Weighted cluster bounds for the mass-imbalanced Hubbard model on the square lattice of plaquettes at n = 1

Spin-½ electrons move on an infinite two-dimensional lattice with sites A, B, C and D in each cell. Each cell's bonds, with the far end's cell offset in brackets, are of two types:
  α (in plaquettes): A–B, A–C, B–D, C–D, with t↑ = 1, t↓ = 0.6
  β (between plaquettes): B–A(1,0), D–C(1,0), C–A(0,1), D–B(0,1), with t↑ = 0.5, t↓ = 0.3
Each site has four bonds.

  H = Σ_bonds [−t↑ T↑_ij − t↓ T↓_ij] + Σ_sites (U/2) q_i²,

with T↑_ij = c†_i↑ c_j↑ + h.c., T↓_ij = c†_i↓ c_j↓ + h.c. and q_i = n_i − 1. Here U = 6. There is n = 1 electron per site, with any magnetization, and e is the ground-state energy per site. How well do clusters of 2 to 8 sites bound e from below?

Bounds are rounded outwards (lower ones down, upper ones up), and levels are rounded down unless marked “about”. Unless stated otherwise, gaps and percentages come from the printed numbers.

Single bonds. Sharing each site's terms equally among its bonds writes H as a sum of two-site operators h.
  α, 4 per cell: h = −T↑_12 − 0.6 T↓_12 + 0.75(q_1² + q_2²). With N = 0 to 4 electrons the lowest levels are 1.5, −0.25, 0.75 − 0.05√1249 ≥ −1.0171, −0.25 and 1.5.
  β, 4 per cell: h = −0.5 T↑_12 − 0.3 T↓_12 + 0.75(q_1² + q_2²). The levels are 1.5, 0.25, 0.75 − 0.05√481 ≥ −0.3466, 0.25 and 1.5.
The minima add, so e ≥ [4 × (−1.0171) + 4 × (−0.3466)]/4 = −1.3637.

Upper bounds come from trial states. Uncorrelated sites, filled at random so as to minimize just the on-site terms, have energy 0. A Hartree–Fock state (local spins up to 0.46, hardly any net spin, densities that differ by up to 0.05 on equivalent sites) gives e ≤ −0.2633. Separate strips holding 7/8 of the bonds, in matrix-product states of bond dimension 120, give e ≤ −0.2998. A gap is the distance from a lower bound to −0.2998, relative to the energy 0.2998 gained over the uncorrelated sites.

Anderson's clusters. Averaging a ground state over the lattice's symmetries keeps its energy and gives equivalent terms equal means. All sites are equivalent. So if a cluster operator h has the same total coefficient, for each type of term, as one cell of H − μ Σ q_i, then 4e = ⟨h⟩, which is at least the lowest level λ of h over all sectors of particle number and Sᶻ. Each bound has its own best μ, and a cluster's means refer to a mixture of the lowest states of h with the right density. The table gives the lower bound on e when each total is shared equally, and when the shares are optimized. Sites are named by position, so B10 is site B of cell (1,0).
row | sites | shape | bonds | largest sector | equal weights | optimized | gap | seconds
(a) | B00 D00 A10 | path | 1α 1β | 9 | −0.9724 | −0.8067 | 169% | 0.1
(b) | B00 D00 A10 C10 | 4-ring | 2α 2β | 36 | −0.7154 | −0.7154 | 139% | <0.1
(c) | A00 B00 D00 A10 | star | 2α 1β | 36 | −0.6823 | −0.5238 | 75% | 0.1
(d) | A00 B00 C00 D00 A01 | 4-ring, one dangling site | 4α 1β | 100 | −0.6519 | −0.4915 | 64% | 0.4
(e) | B00 C00 D00 B01 C10 | star | 2α 2β | 100 | −0.6777 | −0.4379 | 46% | 0.2
(f) | A00 B00 C00 D00 A01 B01 | two 4-rings | 5α 2β | 400 | −0.4926 | −0.4280 | 43% | 1
(g) | A00 B00 C00 D00 B01 C10 | 4-ring, two dangling sites | 4α 2β | 400 | −0.5231 | −0.3923 | 31% | 0.8
(h) | A00 B00 C00 D00 A01 B01 C01 | two 4-rings, one dangling site | 6α 2β | 1225 | −0.5059 | −0.4041 | 35% | 6
(i) | A00 B00 C00 D00 A01 B01 C10 | two 4-rings, one dangling site | 5α 3β | 1225 | −0.4792 | −0.3748 | 25% | 6
(j) | A00 B00 C00 D00 A01 B01 C01 D01 | three 4-rings | 8α 2β | 4900 | −0.5240 | −0.3846 | 28% | 10
(k) | B01 D01 C10 A11 B11 C11 D11 A12 | two 4-rings, two dangling sites | 5α 4β | 4900 | −0.5066 | −0.3559 | 19% | 23
With equal weights (h), (j) and (k) each lose to some smaller cluster. Optimized, (e) with 5 sites beats every equal-weight row. At equal size, optimized (c) beats (b), (e) beats (d), (g) beats (f) and (k) beats (j) despite having fewer bonds.

Number the sites as listed, from 1. Row (a) has bonds α 12, β 13. Its optimized weights, at μ = 0, round to
  h = −2.4 T↓_12 − 1.2 T↓_13 − 4 T↑_12 − 2 T↑_13 + 9.03 q_1² + 3.04 q_2² − 0.07 q_3².
With 0, 1, 2, … electrons the lowest levels are about 12.00, 0.69, −3.226, −3.227, −3.226, 0.69, 12.00. The proved minimum gives e ≥ −3.2266/4 ≥ −0.8067.

Row (f) has bonds α 12 13 24 34 56, β 35 46. Its optimized weights, at μ = 0, round to
  h = −0.09 T↓_12 − 0.91(T↓_13 + T↓_24)/2 − 1.13 T↓_34 − 0.27 T↓_56 − 1.2(T↓_35 + T↓_46)/2 − 0.18 T↑_12 − 1.62(T↑_13 + T↑_24)/2 − 1.78 T↑_34 − 0.42 T↑_56 − 2(T↑_35 + T↑_46)/2 + 0.49(q_1² + q_2²)/2 + 9.7(q_3² + q_4²)/2 + 1.81(q_5² + q_6²)/2.
The levels are about 12.00, 5.09, 0.96, −0.20, −1.06, −1.46, −1.712, −1.46, −1.06, −0.20, 0.96, 5.09, 12.00. The proved minimum gives e ≥ −1.7120/4 = −0.4280.

Row (g) has bonds α 12 13 24 34, β 45 46. Its optimized weights, at μ = 0, round to
  h = −0.53(T↓_12 + T↓_13)/2 − 1.87(T↓_24 + T↓_34)/2 − 1.2(T↓_45 + T↓_46)/2 − 0.81(T↑_12 + T↑_13)/2 − 3.19(T↑_24 + T↑_34)/2 − 2(T↑_45 + T↑_46)/2 + 0.64 q_1² + 2.52(q_2² + q_3²)/2 + 8.62 q_4² + 0.22(q_5² + q_6²)/2.
The levels are about 12.00, 2.54, 0.50, −0.54, −1.23, −1.48, −1.569, −1.48, −1.23, −0.54, 0.50, 2.54, 12.00. The proved minimum gives e ≥ −1.5690/4 ≥ −0.3923.

Row (i) has bonds α 12 13 24 34 56, β 35 46 47. In its certificate, at μ = 0, h is the sum over rows of the coefficient times the average of the operators.
operators | equal share | mean at equal shares (uncertified) | optimized coefficient, rounded
T↑_ij on α bonds, total −4:
  T↑_12 | 1/5 | 0.40 | −0.37
  T↑_13 | 1/5 | 0.39 | −0.58
  T↑_24 | 1/5 | 0.34 | −1.3
  T↑_34 | 1/5 | 0.26 | −1.63
  T↑_56 | 1/5 | 0.50 | −0.12
T↓_ij on α bonds, total −2.4:
  T↓_12 | 1/5 | 0.39 | −0.23
  T↓_13 | 1/5 | 0.38 | −0.37
  T↓_24 | 1/5 | 0.32 | −0.73
  T↓_34 | 1/5 | 0.24 | −0.99
  T↓_56 | 1/5 | 0.49 | −0.08
T↑_ij on β bonds, total −2:
  T↑_35 | 1/3 | 0.28 | −0.35
  T↑_46 | 1/3 | 0.25 | −0.9
  T↑_47 | 1/3 | 0.38 | −0.75
T↓_ij on β bonds, total −1.2:
  T↓_35 | 1/3 | 0.25 | −0.25
  T↓_46 | 1/3 | 0.23 | −0.52
  T↓_47 | 1/3 | 0.36 | −0.43
q_i², total 12:
  q_1² | 1/7 | 0.13 | 0.63
  q_2² | 1/7 | 0.12 | 1.01
  q_3² | 1/7 | 0.13 | 2.68
  q_4² | 1/7 | 0.16 | 7.14
  q_5² | 1/7 | 0.12 | 0.16
  q_6² | 1/7 | 0.12 | 0.39
  q_7² | 1/7 | 0.06 | −0.01
The levels are about 12.00, 3.94, 0.98, −0.14, −0.83, −1.27, −1.476, −1.499, −1.476, −1.27, −0.83, −0.14, 0.98, 3.94, 12.00. The proved minimum gives e ≥ −1.4992/4 = −0.3748. Equal weights let ⟨T↓_56⟩ exceed ⟨T↓_34⟩ by 0.25, and the optimum brings both to about 0.31.

Reweighting (i) gains 0.1044, or 58% of its gap at equal weights. By the unrounded bounds of separate runs, reweighting only q_i² gives 31% of that gain, only T↑_ij gives 10%, only T↓_ij gives 8% and only q_i gives under 1%. Reweighting all but q_i² gives 11%, all but T↑_ij gives 60%, all but T↓_ij gives 77% and all but q_i gives over 99%.

The gap 0.0750 of (i) splits among the terms of H by the difference of their uncertified means:
term | coefficient per site | mean in the bound | in the best trial state | part of the gap
T↑_ij on α bonds | −1 | 0.3222 | 0.3085 | 0.0137
T↓_ij on α bonds | −0.6 | 0.3079 | 0.2941 | 0.0083
T↑_ij on β bonds | −0.5 | 0.2636 | 0.0649 | 0.0994
T↓_ij on β bonds | −0.3 | 0.2569 | 0.0458 | 0.0633
q_i² | 3 | 0.1137 | 0.0771 | −0.1098
These approximate parts add up to 0.0749.

Result: −0.3559 ≤ e ≤ −0.2998, a gap of 19%. The lower bound comes from row (k), by a separate certificate that is not shown. The best mean-field energy found, −0.2633, is too high by 0.0365 to 0.0926.